Ground-state phase diagram of the Ising model on the triangular lattice

The infinite triangular lattice consists of the integer points (x, y), with metric R² = x² + xy + y². Each site has a spin σ = ±1, and H = Σ J σᵢσⱼ, counting each pair once, with couplings labelled by symmetry class.

class | R² | example | pairs per site
1 | 1 | (0,0) to (1,0) | 3
2 | 3 | (0,0) to (1,1) | 3

Bound the ground-state energy per site, E₀, for all real J₁ and J₂.

With spatial averages C = ⟨σᵢσⱼ⟩, the energy per site is E = 3J₁C₁ + 3J₂C₂. An inequality that holds in every state of a small cluster can be averaged over all the cluster's symmetry images. That makes it a linear constraint on these moments in any configuration, periodic or not. Below, a, b, c, … are the values on a cluster's sites, in order, and brackets give the classes of their pairs.

On the triangle a (0,0), b (1,0), c (1,1) [ab, bc in class 1; ac in 2], ⟨(a−b+c)²⟩ = 3 − 4C₁ + 2C₂ ≥ 1, as the sum is odd, so L₁ = 1 − 2C₁ + C₂ ≥ 0.
On the equilateral triangle a (2,0), b (0,1), c (1,2) [all pairs in class 2], (a+b+c)² ≥ 1 gives L₂ = 1 + 3C₂ ≥ 0.
On (0,0), (1,0), (0,1) [all pairs in class 1], (a+b+c)² ≥ 1 gives L₃ = 1 + 3C₁ ≥ 0.

These, with the obvious 1 − C₂ ≥ 0, enclose a polygon with 4 vertices. As E is linear, its least value at a vertex bounds E₀ from below.

vertex | k with Lₖ = 0 | C₁ | C₂ | E
I | 1 | 1 | 1 | 3J₁ + 3J₂
II | 2, 3 | −1/3 | −1/3 | −J₁ − J₂
III | 3 | −1/3 | 1 | 3J₂ − J₁
IV | 1, 2 | 1/3 | −1/3 | J₁ − J₂

Periodic structures realize these:
I: σ = +1 everywhere.
II: σ = −1 only where y ≡ 0 mod 2 (2-site cell).
III: σ = +1 only where x − y ≡ 0 mod 3 (3-site √3×√3 cell).
IV: σ = −1 only where y ≡ 0, 1 mod 4 (4-site cell).

As all 4 are realized, the bound is always exact. A realized vertex is a ground state wherever no adjacent vertex (in brackets) is lower:
I: J₁ ≤ 0 (III), J₁ + 2J₂ ≤ 0 (IV).
II: J₂ ≥ 0 (III), J₁ ≥ 0 (IV).
III: J₁ ≥ 0 (I), J₂ ≤ 0 (II).
IV: J₁ + 2J₂ ≥ 0 (I), J₁ ≤ 0 (II).

The last table starts from the box in which each moment has its own range, and admits the Lₖ by cluster size. It counts the region's vertices and those that a structure realizes. The searches whose results were kept took 0.6 s.

inequalities | vertices | realized | relative area
none | 4 | 1 | 3.00
up to 3 sites | 4 | 4 | 1.00